The best shape of cluster for the ionic Hubbard model on the square lattice of staggered dimers at n = 1

Spin-½ electrons move on an infinite two-dimensional lattice with sites A and B in each cell. Each cell's bonds, with the far end's cell offset in brackets, are of three types:
  α (dimers): A–B, with t = 1
  β (between dimers): B–A(1,0), B–A(0,1), with t = 0.7
  γ (between dimers): B–A(1,1), with t = 0.7
Each site has four bonds.

  H = −Σ_bonds t T_ij + Σ_sites [(U/2) q_i² + ε q_i],

with T_ij = Σ_σ (c†_iσ c_jσ + h.c.) and q_i = n_i − 1. Here U = 8; ε = −1 on A; ε = 1 on B. There is n = 1 electron per site, and e is the ground-state energy per site.

Which of these clusters of five sites gives the highest lower bound on e? Sites are named by position, so B10 is site B of cell (1,0).
  (a) B00 A11 B11 B12 A22
  (b) A00 B00 A01 A10 A11
  (c) B00 B01 B10 A11 B11
  (d) B00 A01 B01 A12 B12
  (e) A00 B00 A01 B01 A12
  (f) A00 B00 B01 A11 B11
  (g) B00 A01 B01 A02 A11
  (h) A00 B00 A01 B01 A11
  (i) B00 A01 B01 A11 B11

Bounds are rounded outwards (lower ones down, upper ones up). Gaps come from the printed numbers.

Averaging a ground state over the lattice's symmetries keeps its energy and gives equivalent terms equal means. So if a cluster operator h has the same total coefficient, for each type of term, as one cell of H − μ Σ q_i, then 2e = ⟨h⟩, which is at least the lowest level λ of h over all sectors of particle number and Sᶻ. Each bound has its own best μ, and a cluster's means refer to a mixture of the lowest states of h with the right density. A cell has one α bond, two β bonds and one γ bond, so with the sites numbered as listed, equal weights are:
cluster | bonds | shape | weight of a bond (α, β, γ) | of a site (A, B)
(a) | α 23, β 45, γ 12 35 | path | 1, 2, 1/2 | 1/2, 1/3
(b) | α 12, β 23 24, γ 25 | star | 1, 1, 1 | 1/4, 1
(c) | α 45, β 24 34, γ 14 | star | 1, 1, 1 | 1, 1/4
(d) | α 23 45, β 12, γ 34 | path | 1/2, 2, 1 | 1/2, 1/3
(e) | α 12 34, β 23, γ 45 | path | 1/2, 2, 1 | 1/3, 1/2
(f) | α 12 45, β 34, γ 24 | tree | 1/2, 2, 1 | 1/2, 1/3
(g) | α 23, β 12 34 35, γ 15 | 4-ring, one dangling site | 1, 2/3, 1 | 1/3, 1/2
(h) | α 12 34, β 23 45, γ 25 | 4-ring, one dangling site | 1/2, 1, 1 | 1/3, 1/2
(i) | α 23 45, β 12 34, γ 14 | 4-ring, one dangling site | 1/2, 1, 1 | 1/2, 1/3

Upper bounds come from trial states. Uncorrelated sites, filled at random so as to minimize just the on-site terms, have energy 0. A Hartree–Fock state (local spins up to 0.46, hardly any net spin) gives e ≤ −0.3100. Separate strips holding 7/8 of the bonds, in matrix-product states of bond dimension 120, give e ≤ −0.3391. A gap is the distance from a lower bound to −0.3391, relative to the energy 0.3391 gained over the uncorrelated sites.

Each bound is at its best μ. N lists the particle numbers in one optimal mixture, with uncertified probabilities.
cluster | equal weights | optimized weights | gap | N | seconds
(a) | −1.3102 | −1.2022 | 255% | 4 (0.13), 5 (0.81), 6 (0.06) | 0.2
(b) | −0.6178 | −0.6006 | 77% | 5 (0.97), 6 (0.03) | 0.1
(c) | −0.6178 | −0.6006 | 77% | 4 (0.03), 5 (0.97) | 0.1
(d) | −1.1532 | −1.0318 | 204% | 4 (0.114), 5 (0.843), 6 (0.043) | 0.2
(e) | −1.1343 | −1.0118 | 198% | 4 (0.047), 5 (0.836), 6 (0.117) | 0.2
(f) | −1.0586 | −0.7679 | 126% | 4 (0.07), 5 (0.90), 6 (0.03) | 0.2
(g) | −0.8025 | −0.7181 | 112% | 4 (0.034), 5 (0.882), 6 (0.084) | 0.2
(h) | −0.6785 | −0.6249 | 84% | 5 (0.96), 6 (0.04) | 0.2
(i) | −0.6785 | −0.6249 | 84% | 4 (0.04), 5 (0.96) | 0.2

Clusters (b) and (c) tie for best either way. More bonds do not settle it: (g) has 5, against 4 in (b). Reweighting helps (f) most, by 0.2907.

The weights of (a), at μ = 0.16, round to
  h = −T_23 − 1.4 T_45 − 0.16 T_12 − 0.54 T_35 + 1.04 q_2² + 2.96 q_5² + 2.34 q_3² + 1.66 q_4² − 0.3 q_2 − 0.86 q_5 + 0.55 q_3 + 0.29 q_4.
With 0, 1, 2, … electrons the lowest levels are about 8.32, 3.77, 0.99, −0.96, −2.404, −2.404, −2.404, −1.13, 0.75, 3.93, 7.68. The proved minimum gives e ≥ −2.4044/2 = −1.2022.

For (b), at μ = 1.42, h is the sum over rows of the coefficient times the average of the operators.
operators | equal share | mean at equal shares (uncertified) | optimized coefficient, rounded
q_i² on A, total 4:
  q_1² | 1/4 | 0.13 | 1.99
  q_3², q_4² | 1/2 | 0.06 | 1.34
  q_5² | 1/4 | 0.06 | 0.67
q_i on A, total −2.42:
  q_1 | 1/4 | 0.00 | −0.75
  q_3, q_4 | 1/2 | 0.00 | −1.11
  q_5 | 1/4 | 0.00 | −0.56
The terms that leave no choice add −T_12 − 1.4(T_23 + T_24)/2 − 0.7 T_25 + 4 q_2² − 0.42 q_2.
The levels are about 10.84, 5.64, 2.54, 1.05, −0.09, −1.201, −1.202, −1.179, −0.85, 0.90, 5.16. The proved minimum gives e ≥ −1.2024/2 = −0.6012. A separate certificate, not shown, has less rounded coefficients, and its own minimum over all particle numbers gives −0.6006. Equal weights let ⟨q_1²⟩ exceed ⟨q_5²⟩ by 0.07, and the optimum brings both to about 0.08.

The gap 0.2615 of (b) splits among the terms of H by the difference of their uncertified means:
term | coefficient per site | mean in the bound | in the best trial state | part of the gap
T_ij on α bonds | −0.5 | 0.8108 | 0.7983 | 0.006
T_ij on β bonds | −0.7 | 0.6720 | 0.2111 | 0.323
T_ij on γ bonds | −0.35 | 0.6719 | 0.2345 | 0.153
q_i² on A | 2 | 0.0826 | 0.0806 | −0.004
q_i² on B | 2 | 0.1774 | 0.0806 | −0.194
q_i on A | −0.5 | 0.0098 | 0.0326 | −0.011
q_i on B | 0.5 | −0.0098 | −0.0326 | −0.011

Two shapes can share H, each adding its own λ. Pairing (b) with (c) gives −0.5351, with (i) −0.5672, with (f) −0.5824, with (h) −0.5897, with (g) −0.5920 and with (d) −0.6003, and pairing it with (a) or (e) gains nothing at this precision.

Result: −0.5351 ≤ e ≤ −0.3391, a gap of 58%. The lower bound comes from pairing (b) with (c), by a separate certificate that is not shown. The best mean-field energy found, −0.3100, is too high by 0.0291 to 0.2251.

With U tripled, the optimized bounds become (a) −0.4784, (b) −0.2048, (c) −0.2048, (d) −0.3910, (e) −0.3838, (f) −0.2731, (g) −0.2720, (h) −0.2249 and (i) −0.2249, so the lead is unchanged.